Free energy of polydisperse hard rods on the square lattice

Each edge of the infinite square lattice is empty (0) or carries a bond (1). A vertex has Boltzmann weight 2 with no bond or one bond; 1 with two bonds in line; and is otherwise forbidden. Bound κ = lim Z^(1/N), where Z sums these weights on a rectangle of N vertices, with the outgoing edges free. The free energy per vertex is −kT ln κ.

Bounds are rounded outwards (lower ones down, upper ones up), and the gaps between them come from the printed numbers.

Let λₙ and μₙ be the growth factors of Z per row on an open strip and on a cylinder, with rows of n vertices. Building Z column by column instead uses a matrix S that is symmetric, because the weights are mirror symmetric. Rayleigh's principle for S, with half of a strip as trial vector, gives κ^(n−m) ≥ λₙ/λₘ for even m < n, and tr Sⁿ gives κⁿ ≤ μₙ for even n (Calkin–Wilf).

Each growth factor is the top eigenvalue of a transfer matrix T, in which a row stands for the n edges that lead to the next. Rows equivalent under spatial symmetry form one class. Entry (i, j) sums the weights of all rows of class j that can follow one of class i. Rows that are forbidden, or that nothing can follow, are left out.

With no vertices a row is one free edge, so λ₀ = 2.
Strip of 1, on 0, 1: T = [7 2; 2 1], so λ₁ = 4 + √13 ≈ 7.6056.
Strip of 2, on 00, 01, 11: T = [25 16 4; 8 8 2; 4 4 1] has the characteristic factor x² − 34x + 81, so λ₂ = 17 + 4√13 ≈ 31.422.
Cylinder of 2, joined both ways round, on 00, 01, 11: T = [13 8 4; 4 6 2; 4 4 1] has the characteristic factor x³ − 20x² + 41x + 26, so μ₂ ≈ 17.584.
Strip of 3, on 000, 001, 010, 011, 101, 111: T = [89 56 32 32 8 8; 28 22 16 16 4 4; 32 32 16 16 8 4; 16 16 8 8 4 2; 8 8 8 8 2 2; 8 8 4 4 2 1] maps (48, 17, 20, 10, 6, 5) to (6272, 2242, 2628, 1314, 782, 657), so 782/6 ≤ λ₃ ≤ 2242/17. Numerically, λ₃ ≈ 130.99.
Cylinder of 3, on 000, 001, 011, 111: T = [45 48 24 8; 16 24 16 4; 8 16 10 2; 8 12 6 1] maps (49, 21, 12, 10) to (3581, 1520, 868, 726), so 868/12 ≤ μ₃ ≤ 3581/49. Numerically, μ₃ ≈ 72.778.
Strip of 4, on 0000, 0001, 0010, 0011, 0101, 0110, 0111, 1001, 1011, 1111: T = [317 200 224 112 64 64 64 32 32 16; 100 82 88 44 32 32 32 16 16 8; 112 88 120 60 48 32 32 16 24 8; 56 44 60 30 24 16 16 8 12 4; 32 32 48 24 24 16 16 8 12 4; 64 64 64 32 32 16 16 16 16 4; 32 32 32 16 16 8 8 8 8 2; 32 32 32 16 16 16 16 8 8 4; 16 16 24 12 12 8 8 4 6 2; 16 16 16 8 8 4 4 4 4 1] maps (162, 58, 68, 34, 24, 40, 20, 21, 12, 10) to (88586, 31732, 37224, 18612, 13008, 21816, 10908, 11408, 6504, 5454), so 13008/24 ≤ λ₄ ≤ 18612/34. Numerically, λ₄ ≈ 546.76.
Cylinder of 4, on 0000, 0001, 0011, 0101, 0111, 1111: T = [161 224 128 32 64 16; 56 108 64 24 40 8; 32 64 40 16 24 4; 16 48 32 20 24 4; 16 40 24 12 14 2; 16 32 16 8 8 1] maps (41, 17, 10, 7, 6, 5) to (12377, 5220, 3076, 2096, 1754, 1469), so 1754/6 ≤ μ₄ ≤ 3076/10. Numerically, μ₄ ≈ 303.77.

Each eigenvalue lies between a Rayleigh quotient and the largest ratio (Tv)ᵢ/vᵢ of a positive vector (Collatz–Wielandt), and what follows uses those enclosures unrounded, or the exact values. The table takes the best m, and gives the least gap so far in ln κ over the estimated entropy, Δ ≈ 0.789 per vertex.
n | m | κ ≥ | κ ≤ | gap/Δ | time
1 | 0 | 3.8027 | – | – | <0.01 s
2 | 0 | 3.9637 | 4.1934 | 7.1% | <0.01 s
3 | 2 | 4.1687 | – | 0.75% | <0.01 s
4 | 2 | 4.1713 | 4.1748 | 0.11% | <0.01 s
5 | 4 | 4.17460 | – | 0.0061% | <0.01 s
6 | 4 | 4.174649 | 4.174705 | 0.0017% | <0.01 s
7 | 6 | 4.1747021 | – | 8.8×10⁻⁵% | <0.01 s
8 | 6 | 4.174702797 | 4.174703687 | 2.7×10⁻⁵% | <0.01 s
9 | 8 | 4.174703653 | – | 1.0×10⁻⁶% | <0.01 s

The trial vector may also weight the states 0, 1 along each side of the strip: (2, 1) lifts √(λ₂/λ₀) from 3.9637 to 4.1679, and (2, 1) lifts √(λ₄/λ₂) from 4.171374 to 4.174670.

Altogether 4.174703653 ≤ κ ≤ 4.174703687, so 1.4290433744 ≤ ln κ ≤ 1.4290433827. With all weights raised to the powers 1 ∓ 0.0002, μ₈ gives κ ≤ 4.174169082 and κ ≤ 4.175238367. As ln κ is convex in that power, chords to κ ≥ 4.174703653 bound its slope, the mean log weight per vertex: 0.640291 ≤ ⟨ln w⟩ ≤ 0.640381. So the entropy has 0.788662 ≤ ln κ − ⟨ln w⟩ ≤ 0.788753.